Anticommuting sets for the Majorana–Hubbard model on an infinite decorated chain of four sites per cell

The γᵢ are Hermitian, with γᵢγⱼ + γⱼγᵢ = 2δᵢⱼ, and both fermion parities are allowed. A string is a Hermitian product such as iγ₁γ₂, and squares to 1. H is the sum of h over all shifts of the site numbers by multiples of 4. Enclose the ground-state energy per cell, e₀, for
  (a) h = −iγ₁γ₄ − iγ₂γ₃ − iγ₂γ₆ − iγ₃γ₄ − iγ₄γ₇ + 3γ₁γ₂γ₃γ₄ + 3γ₃γ₄γ₆γ₇
  (b) h = 2iγ₁γ₄ + 2iγ₂γ₃ + 2iγ₂γ₆ + 2iγ₃γ₄ + 2iγ₄γ₇ + γ₁γ₂γ₃γ₄
  (c) h = iγ₁γ₄ − 2iγ₂γ₃ − 2iγ₂γ₆ − 2iγ₃γ₄ − 2iγ₄γ₇ + γ₂γ₃γ₄γ₆ + γ₂γ₆γ₁₀γ₁₁

Bounds are rounded outwards (lower ones down, upper ones up). Percentages come from the rounded numbers as printed.

(a) Giving each term its own lowest eigenvalue, e₀ ≥ −11. After averaging the state over shifts, a string and its shifts have the same mean. These terms anticommute:
  iγ₁γ₄ with iγ₃γ₄, iγ₄γ₇, γ₃γ₄γ₆γ₇
  iγ₂γ₃ with iγ₂γ₆, iγ₃γ₄, γ₃γ₄γ₆γ₇
  iγ₂γ₆ with γ₁γ₂γ₃γ₄, γ₃γ₄γ₆γ₇, iγ₆γ₇, iγ₆γ₁₀, γ₅γ₆γ₇γ₈
  iγ₃γ₄ with iγ₄γ₇
  iγ₄γ₇ with γ₁γ₂γ₃γ₄, iγ₆γ₇, iγ₇γ₈, γ₅γ₆γ₇γ₈, γ₇γ₈γ₁₀γ₁₁
  γ₃γ₄γ₆γ₇ with iγ₆γ₁₀, iγ₇γ₈, γ₇γ₈γ₁₀γ₁₁
A sum Σ aP of mutually anticommuting strings squares to Σ a², so it is at least −√(Σ a²). Splitting the terms into such groups,
  −iγ₂γ₃ − iγ₂γ₆ + 3γ₃γ₄γ₆γ₇ ≥ −√(1 + 1 + 9) = −√11
  −iγ₁γ₄ − iγ₃γ₄ ≥ −√(1 + 1) = −√2
  3γ₁γ₂γ₃γ₄ − iγ₄γ₇ ≥ −√(9 + 1) = −√10
and e₀ ≥ −√2 − √10 − √11 ≥ −7.8932.

Putting a = ⟨P⟩ gives Σ⟨P⟩² ≤ 1 on any such set. These inequalities can be added with weights, even where the sets overlap. The weighted sets
  2 × {iγ₁γ₄, iγ₃γ₄, iγ₄γ₇}
  1 × {iγ₄γ₇, γ₁γ₂γ₃γ₄}
  3 × {iγ₂γ₆, iγ₆γ₁₀, γ₅γ₆γ₇γ₈}
  2 × {iγ₄γ₇, iγ₆γ₇, γ₇γ₈γ₁₀γ₁₁}
  2 × {γ₃γ₄γ₆γ₇, iγ₆γ₁₀, γ₇γ₈γ₁₀γ₁₁}
add up to 2⟨iγ₁γ₄⟩² + 2⟨iγ₂γ₃⟩² + 8⟨iγ₂γ₆⟩² + 2⟨iγ₃γ₄⟩² + 5⟨iγ₄γ₇⟩² + 4⟨γ₁γ₂γ₃γ₄⟩² + 6⟨γ₃γ₄γ₆γ₇⟩² ≤ 10. By Cauchy–Schwarz, with each squared coupling divided by its coefficient in that sum,
  ⟨h⟩² ≤ 10·(1/2 + 1/2 + 1/8 + 1/2 + 1/5 + 9/4 + 9/6) = 223/4,
so e₀ ≥ −√223/2 ≥ −7.4666.

For an upper bound, start from the uniform mixture with iγ₂γ₃ = 1, γ₁γ₂γ₃γ₄ = −1, repeated every four sites. With c = cos θ and s = sin θ, U = exp(iθG/2) has U†PU = cP + i·sPG if P anticommutes with G. Apply U, with all its repeats, for
  G = iγ₂γ₄, c₁ = 4/5, s₁ = −3/5
Only products of the fixed strings have nonzero means in the starting state, so ⟨iγ₁γ₄⟩ = ⟨iγ₂γ₃⟩ = c₁ = 4/5, ⟨iγ₂γ₆⟩ = ⟨iγ₄γ₇⟩ = 0, ⟨iγ₃γ₄⟩ = −s₁ = 3/5, ⟨γ₁γ₂γ₃γ₄⟩ = −1, ⟨γ₃γ₄γ₆γ₇⟩ = c₁s₁ = −12/25. This gives ⟨h⟩ = −4/5 − 4/5 − 3/5 + 3·(−1) + 3·(−12/25) = −6.64.

Hence −7.4666 ≤ e₀ ≤ −6.64, a gap of 12% of the trial energy's depth below the spectrum's mean (at 0). A ring of 16 sites gives −6.909 (uncertified).

(b) Term by term, e₀ ≥ −11. These terms anticommute:
  iγ₁γ₄ with iγ₃γ₄, iγ₄γ₇
  iγ₂γ₃ with iγ₂γ₆, iγ₃γ₄
  iγ₂γ₆ with γ₁γ₂γ₃γ₄, iγ₆γ₇, iγ₆γ₁₀, γ₅γ₆γ₇γ₈
  iγ₃γ₄ with iγ₄γ₇
  iγ₄γ₇ with γ₁γ₂γ₃γ₄, iγ₆γ₇, iγ₇γ₈, γ₅γ₆γ₇γ₈
Grouping the terms,
  2iγ₂γ₃ + 2iγ₂γ₆ ≥ −√(4 + 4) = −2√2
  2iγ₁γ₄ + 2iγ₃γ₄ + 2iγ₄γ₇ ≥ −√(4 + 4 + 4) = −2√3
  γ₁γ₂γ₃γ₄ ≥ −1
and e₀ ≥ −1 − 2√2 − 2√3 ≥ −7.2926.

The weighted sets
  6 × {iγ₁γ₄, iγ₃γ₄, iγ₄γ₇}
  4 × {iγ₄γ₇, iγ₆γ₇, iγ₇γ₈}
  2 × {iγ₂γ₆, iγ₆γ₇, iγ₆γ₁₀}
  3 × {iγ₂γ₆, iγ₆γ₁₀, γ₅γ₆γ₇γ₈}
add up to 6⟨iγ₁γ₄⟩² + 6⟨iγ₂γ₃⟩² + 10⟨iγ₂γ₆⟩² + 10⟨iγ₃γ₄⟩² + 10⟨iγ₄γ₇⟩² + 3⟨γ₁γ₂γ₃γ₄⟩² ≤ 15. By Cauchy–Schwarz,
  ⟨h⟩² ≤ 15·(4/6 + 4/6 + 4/10 + 4/10 + 4/10 + 1/3) = 43,
so e₀ ≥ −√43 ≥ −6.5575.

For an upper bound, start from the uniform mixture with iγ₂γ₃ = γ₁γ₂γ₃γ₄ = −1, repeated every four sites. Apply U, with all its repeats, in turn for
  G = iγ₂γ₄, c₁ = 15/17, s₁ = −8/17
  G = γ₁γ₃γ₄γ₆, c₂ = 24/25, s₂ = −7/25
  G = iγ₄γ₆, c₃ = 40/41, s₃ = −9/41
Then ⟨iγ₁γ₄⟩ = −c₁c₃ = −600/697, ⟨iγ₂γ₃⟩ = −c₁c₂²c₃ = −13824/17425, ⟨iγ₂γ₆⟩ = c₂s₂c₃² = −10752/42025, ⟨iγ₃γ₄⟩ = s₁c₃ = −320/697, ⟨iγ₄γ₇⟩ = c₁c₂²s₃ = −15552/87125, ⟨γ₁γ₂γ₃γ₄⟩ = −c₂²c₃² = −36864/42025. This gives ⟨h⟩ = 2·(−600/697) + 2·(−13824/17425) + 2·(−10752/42025) + 2·(−320/697) + 2·(−15552/87125) − 36864/42025 ≤ −5.9724.

Hence −6.5575 ≤ e₀ ≤ −5.9724, a gap of 9.8% of the trial energy's depth below the spectrum's mean (at 0). A ring of 16 sites gives −6.122.

(c) Term by term, e₀ ≥ −11. These terms anticommute:
  iγ₁γ₄ with iγ₃γ₄, iγ₄γ₇, γ₂γ₃γ₄γ₆
  iγ₂γ₃ with iγ₂γ₆, iγ₃γ₄, γ₂γ₆γ₁₀γ₁₁
  iγ₂γ₆ with iγ₆γ₇, iγ₆γ₁₀, γ₆γ₇γ₈γ₁₀, γ₆γ₁₀γ₁₄γ₁₅
  iγ₃γ₄ with iγ₄γ₇
  iγ₄γ₇ with γ₂γ₃γ₄γ₆, iγ₆γ₇, iγ₇γ₈, γ₆γ₇γ₈γ₁₀
  γ₂γ₃γ₄γ₆ with iγ₆γ₇, iγ₆γ₁₀, γ₆γ₇γ₈γ₁₀, γ₆γ₁₀γ₁₄γ₁₅
  γ₂γ₆γ₁₀γ₁₁ with iγ₆γ₇, iγ₈γ₁₁, iγ₁₀γ₁₄, iγ₁₁γ₁₂, γ₁₀γ₁₄γ₁₈γ₁₉
Grouping the terms,
  γ₂γ₃γ₄γ₆ − 2iγ₆γ₇ − 2iγ₆γ₁₀ ≥ −√(1 + 4 + 4) = −3
  −2iγ₈γ₁₁ + γ₂γ₆γ₁₀γ₁₁ − 2iγ₁₁γ₁₂ ≥ −√(4 + 1 + 4) = −3
  iγ₁γ₄ ≥ −1
and e₀ ≥ −7.

The weighted sets
  3 × {iγ₁γ₄, iγ₃γ₄, iγ₄γ₇}
  1 × {iγ₄γ₇, iγ₆γ₇, iγ₇γ₈}
  2 × {iγ₂γ₆, iγ₆γ₇, iγ₆γ₁₀}
  2 × {γ₂γ₃γ₄γ₆, iγ₆γ₇, iγ₆γ₁₀}
  2 × {γ₂γ₆γ₁₀γ₁₁, iγ₈γ₁₁, iγ₁₁γ₁₂}
  1 × {γ₂γ₃γ₄γ₆, iγ₆γ₇, γ₆γ₁₀γ₁₄γ₁₅}
add up to 3⟨iγ₁γ₄⟩² + 6⟨iγ₂γ₃⟩² + 6⟨iγ₂γ₆⟩² + 6⟨iγ₃γ₄⟩² + 6⟨iγ₄γ₇⟩² + 3⟨γ₂γ₃γ₄γ₆⟩² + 3⟨γ₂γ₆γ₁₀γ₁₁⟩² ≤ 11. By Cauchy–Schwarz,
  ⟨h⟩² ≤ 11·(1/3 + 4/6 + 4/6 + 4/6 + 4/6 + 1/3 + 1/3) = 121/3,
so e₀ ≥ −11√3/3 ≥ −6.3509.

For an upper bound, start from the state with iγ₂γ₃ = 1, iγ₁γ₄ = −1, repeated every four sites. Apply U, with all its repeats, in turn for
  G = iγ₂γ₇, c₁ = 15/17, s₁ = 8/17
  G = iγ₁γ₃, c₂ = 4/5, s₂ = −3/5
  G = iγ₁γ₇, c₃ = 12/13, s₃ = 5/13
Then ⟨iγ₁γ₄⟩ = −c₂c₃ = −48/65, ⟨iγ₂γ₃⟩ = c₁²c₂c₃ = 2160/3757, ⟨iγ₂γ₆⟩ = c₁s₁ = 120/289, ⟨iγ₃γ₄⟩ = −s₂c₃ = 36/65, ⟨iγ₄γ₇⟩ = c₂s₃ = 4/13, ⟨γ₂γ₃γ₄γ₆⟩ = c₁s₁s₂c₃ = −864/3757, ⟨γ₂γ₆γ₁₀γ₁₁⟩ = −c₁s₁c₂c₃ = −1152/3757. This gives ⟨h⟩ = −48/65 − 2·(2160/3757) − 2·(120/289) − 2·(36/65) − 2·(4/13) − 864/3757 − 1152/3757 ≤ −4.9784.

Hence −6.3509 ≤ e₀ ≤ −4.9784, a gap of 28% of the trial energy's depth below the spectrum's mean (at 0). A ring of 16 sites gives −5.404.